Proving Temple's hypothesis for ¹A₁, ³B₂ and ¹B₂ in He₂H³⁺ (equilateral triangle, R = 0.8 bohr)

Two electrons move in the continuum around fixed nuclei: He(1), He(2) and H form an equilateral triangle of side R, where R = 0.8. In atomic units Ĥ = h₁ + h₂ + 1/r₁₂, with h = −∇²/2 − 2/r_He(1) − 2/r_He(2) − 1/r_H. Energies omit the nuclear repulsion, 2·2/0.8 + 4/0.8 = 10. The point group is C2v, with He(1) at (0, 0.40, −0.14), He(2) at (0, −0.40, −0.14) and H at (0, 0, 0.55). In each of the sectors ¹A₁ (totally symmetric), ³B₂ (transforming like y) and ¹B₂, the levels are E₀ ≤ E₁ ≤ …, with each multiplet counted once. How much repulsion must a bound on E₁ keep for Temple's inequality to bound E₀?

Bounds are rounded outwards (lower ones and ρ down, upper ones up). Gaps and widths come from the printed numbers, and the gaps are rounded up.

For a normalized ψ of K symmetrized correlated Gaussians, λ = ⟨Ĥ⟩ is an upper bound and r = (Ĥ − λ)ψ is the residual. If λ < ρ ≤ E₁, then (Ĥ − E₀)(Ĥ − ρ) ≥ 0, which gives Temple's E₀ ≥ λ − ‖r‖²/(ρ − λ). Even with half its kinetic energy, h is certified to stay above −8.6. So with T the electrons' kinetic energy and any s > 0, Ĥ + c ≥ (T + s)/2 for c = 17.2 + s/2. Dividing the product by Ĥ + c discounts the residual's short wavelengths, and gives the weighted bound E₀ ≥ λ − μ(ρ + c)/(ρ − λ) for a certified μ ≥ 2⟨r|(T + s)⁻¹|r⟩. Both norms are rounded up far enough to cover the rounding of λ.

The states of h below −0.6 are counted by the eigenvalues above 1 of its Birman–Schwinger kernel. Expanding that in 1950 Sturmians, with a bound on the rest, shows that eigenvalue number 31 is at most 0.934, so there are only 30: 13×a₁ + 7×b₂ + 7×b₁ + 3×a₂. Gaussian orbitals |i⟩ approximate those, and 3×b₁ + 4×a₁ + 2×b₂ + a₂ more, marked °, allow for correlation. Bounds on their residuals prove h ≥ Σ eᵢ|i⟩⟨i| − 0.6(1 − P), where P projects on all 40. These are the main ones used below, with their radius about the centre of charge, their mean inverse distance from each kind of centre (which shows where they sit) and their e:

orbital | √⟨r²⟩ | ⟨1/r_He(1)⟩ | ⟨1/r_H⟩ | e
1a₁ | 0.667 | 1.93 | 1.47 | −6.226
1b₂ | 1.01 | 1.55 | 1.02 | −3.514
2a₁ | 1.19 | 1.02 | 1.40 | −2.957
3a₁ | 1.9 | 0.75 | 0.66 | −2.148
2b₂ | 2.4 | 0.62 | 0.55 | −1.489
4a₁ | 2.1 | 0.61 | 0.61 | −1.456
3b₂ | 2.4 | 0.56 | 0.53 | −1.403
6a₁ | 2.8 | 0.48 | 0.56 | −1.320
4b₂ | 4.6 | 0.34 | 0.31 | −0.821
6b₂ | 4.6 | 0.31 | 0.30 | −0.784
12a₁ | 5.1 | 0.28 | 0.31 | −0.750
9b₂° | 2.1 | 1.93 | 0.89 | −0.122
15a₁° | 2.3 | 1.03 | 1.40 | −0.093

Without repulsion a configuration has its bare energy, the sum of its e. A state with an electron outside P is only known to lie above −6.226 − 0.6 = −6.826, a ceiling on every bound from these orbitals. Bazley's projection restores part of the repulsion: by Cauchy–Schwarz, 1/r₁₂ is at least the operator that is (Q r₁₂ Q)⁻¹ on a set Q of configurations and 0 elsewhere, so that replacement lowers every level. A bound is set either by an eigenvalue of the matrix inside Q or by something left outside. Q starts from the lowest two configurations. Each later step adds the lowest one outside if that holds the bound down, and otherwise the one that gains most at that step. The first few give a certificate: with their bare energies D on a diagonal and a rounded matrix M ≥ Q r₁₂ Q, completing squares in D + M⁻¹ − x leaves as many negative ones as there are eigenvalues below x. That is done with the exact M⁻¹ and shown rounded, without terms under 0.0005, and rounding M and x can leave it a little below the table's row for the same configurations. The conclusions use each table's last row, and not these short certificates. Each table also shows how far below λ the two bounds on E₀ fall with that ρ, rounded up.

¹A₁ has 17·18/2 (a₁⊗a₁) + 9·10/2 (b₂⊗b₂) + 10·11/2 (b₁⊗b₁) + 4·5/2 (a₂⊗a₂) = 263 configurations. With K = 256 (42 s), λ = −11.01964548, ‖r‖² = 0.0960, s = 5, c = 19.7 and μ = 1.27×10⁻⁶.

added to Q | its bare energy | ρ set by | ρ | ρ − λ | Temple gap | weighted gap
nothing |  | 1a₁ 2a₁ | −9.183 | 1.83664548 | 0.0523 | 0.00000728
(1a₁)² | −6.226 − 6.226 = −12.452 | 1a₁ 2a₁ | −9.183 | 1.83664548 | 0.0523 | 0.00000728
1a₁ 2a₁ | −6.226 − 2.957 = −9.183 | 1a₁ 3a₁ | −8.374 | 2.64564548 | 0.0363 | 0.00000544
1a₁ 3a₁ | −6.226 − 2.148 = −8.374 | Q's matrix | −8.313 | 2.70664548 | 0.0355 | 0.00000535
1a₁ 6a₁ | −6.226 − 1.320 = −7.546 | Q's matrix | −8.290 | 2.72964548 | 0.0352 | 0.00000531
1a₁ 15a₁° | −6.226 − 0.093 = −6.319 | Q's matrix | −8.273 | 2.74664548 | 0.0350 | 0.00000529
1a₁ 12a₁ | −6.226 − 0.750 = −6.976 | Q's matrix | −8.260 | 2.75964548 | 0.0348 | 0.00000527
all 263 |  | Q's matrix | −8.192 | 2.82764548 | 0.0340 | 0.00000517

Dropping the repulsion already gives ρ > λ. For the first three, with x = −8.314:

rows of M | rows of M⁻¹, to four decimals | diagonal of D + M⁻¹ − x
0.858  −0.036  −0.225 | 1.2057  0.0332  0.1481 | −2.9323
−0.036  1.152  0.035 | 0.0332  0.8695  −0.0126 | 0.0005
−0.225  0.035  1.824 | 0.1481  −0.0126  0.5668 | 0.5068

The quadratic form is about −2.932(v₁ − 0.011v₂ − 0.051v₃)² + 0.514(v₃ − 0.021v₂)² + 0.0006v₂². Outside Q nothing is below 1a₁ 4a₁ at −7.682, so E₁ ≥ −8.314, against the table's −8.313.

³B₂ has 17·9 (a₁⊗b₂) + 10·4 (b₁⊗a₂) = 193 configurations. With K = 256 (33 s), λ = −8.8477632, ‖r‖² = 0.109, s = 5, c = 19.7 and μ = 3.84×10⁻⁶.

added to Q | its bare energy | ρ set by | ρ | ρ − λ | Temple gap | weighted gap
nothing |  | 1a₁ 2b₂ | −7.715 | 1.1327632 | 0.0963 | 0.0000407
1a₁ 1b₂ | −6.226 − 3.514 = −9.740 | 1a₁ 2b₂ | −7.715 | 1.1327632 | 0.0963 | 0.0000407
1a₁ 2b₂ | −6.226 − 1.489 = −7.715 | 1a₁ 3b₂ | −7.629 | 1.2187632 | 0.0895 | 0.0000381
1a₁ 3b₂ | −6.226 − 1.403 = −7.629 | Q's matrix | −7.286 | 1.5617632 | 0.0698 | 0.0000306
1a₁ 9b₂° | −6.226 − 0.122 = −6.348 | Q's matrix | −7.275 | 1.5727632 | 0.0694 | 0.0000304
1a₁ 4b₂ | −6.226 − 0.821 = −7.047 | Q's matrix | −7.262 | 1.5857632 | 0.0688 | 0.0000302
1a₁ 6b₂ | −6.226 − 0.784 = −7.010 | Q's matrix | −7.261 | 1.5867632 | 0.0687 | 0.0000302
all 193 |  | Q's matrix | −7.250 | 1.5977632 | 0.0683 | 0.0000300

Dropping the repulsion already gives ρ > λ. For the first three, with x = −7.287:

rows of M | rows of M⁻¹, to four decimals | diagonal of D + M⁻¹ − x
1.264  −0.211  0.113 | 0.8059  0.0698  −0.0347 | −1.6471
−0.211  2.347  −0.176 | 0.0698  0.4346  0.0303 | 0.0066
0.113  −0.176  2.267 | −0.0347  0.0303  0.4452 | 0.1032

The quadratic form is about −1.647(v₁ − 0.042v₂ + 0.021v₃)² + 0.104(v₃ + 0.277v₂)² + 0.0016v₂². Outside Q nothing is below 1a₁ 4b₂ at −7.047, so E₁ ≥ −7.287, against the table's −7.286.

¹B₂ has 17·9 (a₁⊗b₂) + 10·4 (b₁⊗a₂) = 193 configurations. With K = 256 (34 s), λ = −8.4319338, ‖r‖² = 0.141, s = 5, c = 19.7 and μ = 6.65×10⁻⁶.

added to Q | its bare energy | ρ set by | ρ | ρ − λ | Temple gap | weighted gap
nothing |  | 1a₁ 2b₂ | −7.715 | 0.7169338 | 0.197 | 0.0001112
1a₁ 1b₂ | −6.226 − 3.514 = −9.740 | 1a₁ 2b₂ | −7.715 | 0.7169338 | 0.197 | 0.0001112
1a₁ 2b₂ | −6.226 − 1.489 = −7.715 | 1a₁ 3b₂ | −7.629 | 0.8029338 | 0.176 | 0.0001000
1a₁ 3b₂ | −6.226 − 1.403 = −7.629 | Q's matrix | −7.265 | 1.1669338 | 0.121 | 0.0000709
1a₁ 9b₂° | −6.226 − 0.122 = −6.348 | Q's matrix | −7.248 | 1.1839338 | 0.120 | 0.0000700
1a₁ 4b₂ | −6.226 − 0.821 = −7.047 | Q's matrix | −7.231 | 1.2009338 | 0.118 | 0.0000691
1b₂ 3a₁ | −3.514 − 2.148 = −5.662 | Q's matrix | −7.226 | 1.2059338 | 0.117 | 0.0000688
all 193 |  | Q's matrix | −7.210 | 1.2219338 | 0.116 | 0.0000680

Dropping the repulsion already gives ρ > λ. For the first three, with x = −7.265:

rows of M | rows of M⁻¹, to four decimals | diagonal of D + M⁻¹ − x
0.937  −0.266  0.146 | 1.1117  0.1222  −0.0625 | −1.3633
−0.266  2.332  −0.173 | 0.1222  0.4447  0.0262 | −0.0053
0.146  −0.173  2.258 | −0.0625  0.0262  0.4489 | 0.0849

The quadratic form is about −1.363(v₁ − 0.090v₂ + 0.046v₃)² + 0.0878(v₃ + 0.234v₂)² + 0.0008v₂². Outside Q nothing is below 1a₁ 4b₂ at −7.047, so E₁ ≥ −7.265.

Below, E₀ is enclosed by λ and the smallest gap. Separate Ritz calculations bound E₁ from above. The width of E₀'s enclosure is given relative to the ionization energy (the ion's ground energy, from a separate trial function, less this level's upper bound: −6.225 + 11.019 = 4.794 for ¹A₁, −6.225 + 8.847 = 2.622 for ³B₂, −6.225 + 8.431 = 2.206 for ¹B₂).

sector | leading configurations of E₀ → E₁ (uncertified) | E₀ | width | E₁ | E₁ − E₀
¹A₁ | (1a₁)² (98%) → 1a₁ 2a₁ (94%) | [−11.01965065, −11.01964548] | 0.00011% | [−8.192, −8.139] | [2.827, 2.881]
³B₂ | 1a₁ 1b₂ (99%) → 1a₁ 2b₂ (86%) | [−8.8477932, −8.8477632] | 0.0011% | [−7.25, −7.234] | [1.597, 1.614]
¹B₂ | 1a₁ 1b₂ (94%) → 1a₁ 2b₂ (84%) | [−8.4320018, −8.4319338] | 0.0031% | [−7.21, −7.173] | [1.221, 1.260]

The second Ritz value of ψ's Gaussians, −8.110 in ¹A₁, −7.216 in ³B₂ and −7.166 in ¹B₂, is above E₁ and would be a false ρ. The lowest triplet is ³B₂, as the same methods give ³A₁ ≥ −8.374, ³B₁ ≥ −8.064 and ³A₂ ≥ −7.127.